Exactly solvable pieces for the mixed-spin (1/2, 1) Heisenberg model on a modulated simple cubic lattice, J = (1/2, −2/3, 1, 2/3)

Spins 1/2 (A and B sites) and 1 (C sites) sit on an infinite simple cubic lattice with a periodic pattern of couplings. Its 3D cell has four sites (A1, A2, B, C), and B(0,1,0) is B shifted by (0,1,0) cells. Each cell's twelve bonds form four symmetry classes:
class 1, J₁ = 1/2: A1–B(0,1,0), A1–B(1,1,0), A2–B, A2–B(1,0,0) (making one-dimensional strands)
class 2, J₂ = −2/3: A1–C, A1–C(1,0,0), A2–C(0,0,1), A2–C(1,0,1) (making one-dimensional strands)
class 3, J₃ = 1: B–C, B–C(0,−1,1) (making chains)
class 4, J₄ = 2/3: A1–A2, A1–A2(0,1,−1) (making chains)
H = Σ J Sᵢ·Sⱼ counts each bond once, with ħ = 1. Bound the ground-state energy per site, e.

Decimal bounds are rounded outwards (lower ones down, upper ones up). Gaps and percentages come from the printed numbers.

Let cₖ be the mean of ⟨S·S⟩ over class k. The classes have 1, 1, 1/2 and 1/2 bonds per site, so e = (1/2)c₁ − (2/3)c₂ + (1/2)c₃ + (1/3)c₄. An operator inequality on a small piece, averaged over its symmetry copies, constrains c₁, c₂, c₃ and c₄ in any state. Minimizing e under such constraints gives a lower bound. A piece's sites are numbered as listed, and a sum of spins shares its letter with its quantum number.

Single bonds allow −3/4 ≤ c₁, c₄ ≤ 1/4 for spins 1/2 and 1/2 and −1 ≤ c₂, c₃ ≤ 1/2 for spins 1/2 and 1, so e ≥ −35/24, with the optimum c = (−3/4, 1/2, −1, −3/4).

Stars.
(a) On the three-arm star {A1, A2, B(0,1,0), A2(0,1,−1)}, K = S₂+S₃+S₄ and T = S₁+K give S₁·K = (1/2)T(T+1) − (1/2)K(K+1) − 3/8, with minimum −5/4 at (K, T) = (3/2, 1) (next −3/4 at (1/2, 0), then 1/4 at (1/2, 1)). Its bonds 1–3 (class 1) and 1–2, 1–4 (class 4) give c₁ + 2c₄ ≥ −5/4, which the last optimum's −9/4 violates.
(b) On the three-arm star {B, A2, C, C(0,−1,1)}, K = S₂+S₃+S₄ and T = S₁+K give S₁·K = (1/2)T(T+1) − (1/2)K(K+1) − 3/8, with minimum −7/4 at (K, T) = (5/2, 2) (next −5/4 at (3/2, 1), then −3/4 at (1/2, 0)). Its bonds 1–2 (class 1) and 1–3, 1–4 (class 3) give c₁ + 2c₃ ≥ −7/4, which the last optimum's −11/4 violates.
(c) On the four-arm star {A1, A2, B(0,1,0), A2(0,1,−1), B(1,1,0)}, K = S₂+S₃+S₄+S₅ and T = S₁+K give S₁·K = (1/2)T(T+1) − (1/2)K(K+1) − 3/8, with minimum −3/2 at (K, T) = (2, 3/2) (next −1 at (1, 1/2), then 0 at (0, 1/2)). Its bonds 1–3, 1–5 (class 1) and 1–2, 1–4 (class 4) give 2c₁ + 2c₄ ≥ −3/2, which the last optimum's −3 violates.
By c₂ ≤ 1/2, (a), (b) and (c), e = (2/3)(−c₂) + (1/12)(c₁ + 2c₄) + (1/4)(c₁ + 2c₃) + (1/12)(2c₁ + 2c₄) ≥ −1/3 − 5/48 − 7/16 − 1/8 = −1, now at c = (−1/4, 1/2, −3/4, −1/2).

Complete multipartite pieces.
(d) On the square {A1, A2(0,1,0), B(0,1,0), B(1,1,0)} (opposite corners first), K = S₁+S₂, L = S₃+S₄ and T = K+L give K·L = (1/2)T(T+1) − (1/2)L(L+1) − (1/2)K(K+1), with minimum −2 at (K, L, T) = (1, 1, 0) (next −1 at (1, 1, 1)). Its four bonds of class 1 give 4c₁ ≥ −2, which the last optimum's −1 satisfies.
They gain nothing, as c = (−1/4, 1/2, −3/4, −1/2) still satisfies all 4 inequalities kept for these pieces. The others aren't listed here.

Trial states give upper bounds.
Put B down and A1, A2 and C up in every cell. Then 4 of 4, 0 of 4, 2 of 2 and 0 of 2 bonds are antiparallel, so c = (−1/4, 1/2, −1/2, 1/4) and e ≤ −5/8 = −0.625.
On each antiparallel bond, with i up and j down, now apply exp(−2iθ SˣᵢSʸⱼ), and write s = sin θ, u = cos θ. These gates commute, and a partner of spin S shortens a site's mean spin by u^(2S). Summing 2S over a site's partners gives m = 2 (A1, A2, C) and 8 (B). With g = uᵐ⁻¹, a gated bond's ⟨S·S⟩ is multiplied by gᵢgⱼ + s(gᵢ + gⱼ), and any other's by u^(2S) for each partner that its ends don't share:
  c₁ = −(1/4)u⁸ − (1/4)su − (1/4)su⁷
  c₂ = (1/2)u⁴
  c₃ = −(1/2)u⁸ − (1/2)su − (1/2)su⁷
  c₄ = (1/4)u⁴
At s = 0.17, c ≈ (−0.30256, 0.47152, −0.60513, 0.23576) and e ≤ −0.6896.

Each row keeps the pieces above it, except in the last column. Gaps run from the exact fractions above to the −0.6896 of the gated state, relative to its magnitude.
pieces added | inequalities kept for these pieces (the strongest for each left side) | e ≥ | gap | e ≥ from these and single bonds
single bonds | 8 | −1.4584 | 111% | −1.4584
stars | 25 | −1.0000 | 45% | −1.0000
complete multipartite pieces | 4 | −1.0000 | 45% | −1.3334
The last column also rests on:
  for complete multipartite pieces, e = (2/3)(−c₂) + (1/2)c₃ + (1/3)c₄ + (1/8)(4c₁) ≥ −1/3 − 1/2 − 1/4 − 1/4 = −4/3
Of the inequalities kept in all rows together, 25 aren't printed above, as no bound in the table needs them.

So −1.0000 ≤ e ≤ −0.6896. The gated state leaves slack 0.0285 in c₂ ≤ 1/2, 1.4190 in (a), 0.2372 in (b) and 1.3664 in (c). Multiplied by 2/3, 1/12, 1/4 and 1/12, that is 6%, 38%, 19% and 37% of the gap of 0.3104. With e ≤ −0.6896, the inequalities above force c₁ ≥ −0.500; c₂ ≥ 0.034; c₃ ≤ −0.045.